Replacing the long-range repulsion in a C₁₂H₁₂ non-Kekulé diradical with one square by a short-range lower bound

The molecule is C₁₂H₁₂, with the SMILES [CH2]C(=C)C([CH2])=C1C=C(C=C)C1=C. Its 12 carbons, numbered in that order, have one π orbital each, and the 12 bonds are 1–2–3, 4–5, 6–7–8–9–10, 11–12, 2–4, 4–6, 6–11 and 8–11. The Hamiltonian is H = −t Σ hᵢⱼ + U Σ nᵢ↑nᵢ↓ + Σ Vᵢⱼ(nᵢ − 1)(nⱼ − 1), where hᵢⱼ = Σσ (c†ᵢσ cⱼσ + h.c.) hops along a bond. Here t = 2.4 eV and U = 11.26 eV. The geometry is idealized as flat, with bonds of 1.4 Å, regular rings, radial bonds from the rings and 120° angles in the chains; 1–2–4–5, 2–4–6–11 and 11–8–9–10 are trans. The last sum has each pair of atoms once. At r Å apart, Vᵢⱼ is Ohno's form U/√(1 + (Ur/14.4)²) rounded to 0.01 eV, which at the shortest distances gives 7.59 eV at 1.40 Å, 6.11 eV at 1.98 Å and 5.25 eV at 2.425 Å.

E₀ is the lowest energy of this finite Pariser–Parr–Pople model with 12 π electrons. How much of the repulsion can a short-range model keep, while staying below it as an operator?

Bounds are rounded outwards (lower ones down, upper ones up), and the uniform repulsion W is rounded down. Errors come from the printed numbers.

Up to one-body terms the repulsion is ½Σᵢⱼ Vᵢⱼnᵢnⱼ, with Vᵢᵢ = U. Some of its rows are:
atom 1: 11.26, 7.59, 5.25, 5.25, 3.67, 4.68, 4.70, 3.31, 2.61, 2.50, 3.30, 2.61
atom 2: 7.59, 11.26, 7.59, 7.59, 5.25, 5.25, 4.30, 3.24, 2.50, 2.28, 3.60, 2.93
atom 3: 5.25, 7.59, 11.26, 5.25, 4.68, 3.67, 3.08, 2.50, 2.03, 1.87, 2.79, 2.44
atom 4: 5.25, 7.59, 5.25, 11.26, 7.59, 7.59, 4.99, 3.98, 2.91, 2.50, 4.99, 3.98
atom 5: 3.67, 5.25, 4.68, 7.59, 11.26, 5.25, 3.60, 3.24, 2.50, 2.13, 4.30, 4.06
atom 6: 4.68, 5.25, 3.67, 7.59, 5.25, 11.26, 7.59, 6.11, 3.98, 3.24, 7.59, 4.99

Put xᵢ = nᵢ − 1, so that Σxᵢ = 0; all eigenvalues below are on such neutral vectors. If V − W is positive semidefinite on them, dropping ½x·(V − W)x can only lower the energy. This is Onsager's argument, and it leaves the repulsion W and a one-body potential. The simpler model's ground state, tried in the full H, also gives an upper bound. A uniform on-site W can be as large as V's least eigenvalue, 1.623 eV, whose charge pattern is (0.06, −0.25, 0.08, 0.41, −0.13, −0.49, 0.30, −0.39, 0.18, −0.07, 0.45, −0.15). With W = 1.62 eV, the dropped term's mean in H's numerical ground state is spread over V's eigenvectors as follows.

eigenvalue v | ⟨x²⟩ along it | ½(v − 1.62)⟨x²⟩
1.623 | 0.6304 | 0.001
1.972 | 0.6076 | 0.107
2.707 | 0.5497 | 0.299
3.200 | 0.5434 | 0.429
4.154 | 0.4637 | 0.588
4.550 | 0.3657 | 0.536
5.751 | 0.2697 | 0.557
7.959 | 0.1147 | 0.364
9.115 | 0.2115 | 0.793
12.605 | 0.0798 | 0.438
20.475 | 0.0414 | 0.390

A small semidefinite program then chooses, for each of three ranges, a W that is positive semidefinite on neutral vectors and makes that mean nearly least, and V − W ⪰ 0 is checked exactly after rounding. The longest-ranged W is not shown. The table has each entry where some W isn't 0.

atom or pair | V | W on-site | W up to one bond
1 | 11.26 | 5.29 | 4.05
2 | 11.26 | 0.50 | 4.40
3 | 11.26 | 4.66 | 5.53
4 | 11.26 | 1.08 | 4.49
5 | 11.26 | 4.15 | 5.04
6 | 11.26 | 1.39 | 3.19
7 | 11.26 | 2.63 | 4.21
8 | 11.26 | 1.29 | 3.46
9 | 11.26 | 1.25 | 5.34
10 | 11.26 | 4.63 | 7.03
11 | 11.26 | 0.47 | 3.40
12 | 11.26 | 5.26 | 5.66
1–2 | 7.59 | 0 | 1.35
2–3 | 7.59 | 0 | 1.71
2–4 | 7.59 | 0 | 1.36
4–5 | 7.59 | 0 | 1.51
4–6 | 7.59 | 0 | 1.28
6–7 | 7.59 | 0 | 0.87
6–11 | 7.59 | 0 | 0.69
7–8 | 7.59 | 0 | 0.94
8–9 | 7.59 | 0 | 1.25
8–11 | 7.59 | 0 | 0.80
9–10 | 7.59 | 0 | 2.74
11–12 | 7.59 | 0 | 1.66

Each interacting model's energy is certified by Barta's inequality in Lieb's cone of spin-reflection-positive states, in about 5.3 s. The best determinant found, which breaks spin symmetry with |n↑ − n↓| up to 0.69, gives −22.315 eV, which is 1.482 eV above the last row's upper bound. Errors are measured from that bound, as shares of this correlation energy.

W | largest eigenvalue of V − W | dropped term's mean in H's state | Σ⟨nᵢ↑nᵢ↓⟩ in the simpler model | E₀ ≥ | E₀ ≤ | lower bound's error
none (Hartree) | 20.48 | 7.642 | degenerate | −33.501 | – | 655%
uniform on-site | 18.86 | 4.502 | 2.47 | −29.226 | −22.556 | 366%
on-site | 18.11 | 2.975 | 2.20 | −27.306 | −23.105 | 237%
up to one bond | 13.04 | 1.477 | 2.10 | −25.429 | −23.612 | 110%
up to two bonds | 9.01 | 0.816 | 2.03 | −24.682 | −23.714 | 60%
all of V | 0.00 | 0.000 | 1.94 | −23.798 | −23.797 | –

Cutting V off in the fluctuations x, while keeping the one-body potential, isn't safe. Taking U alone or U and the bonds' Vᵢⱼ as W leaves least eigenvalues of −9.64 and −10.88 eV in V − W, and gives energies of about −13.939 and −33.053 eV, the first of which is above E₀.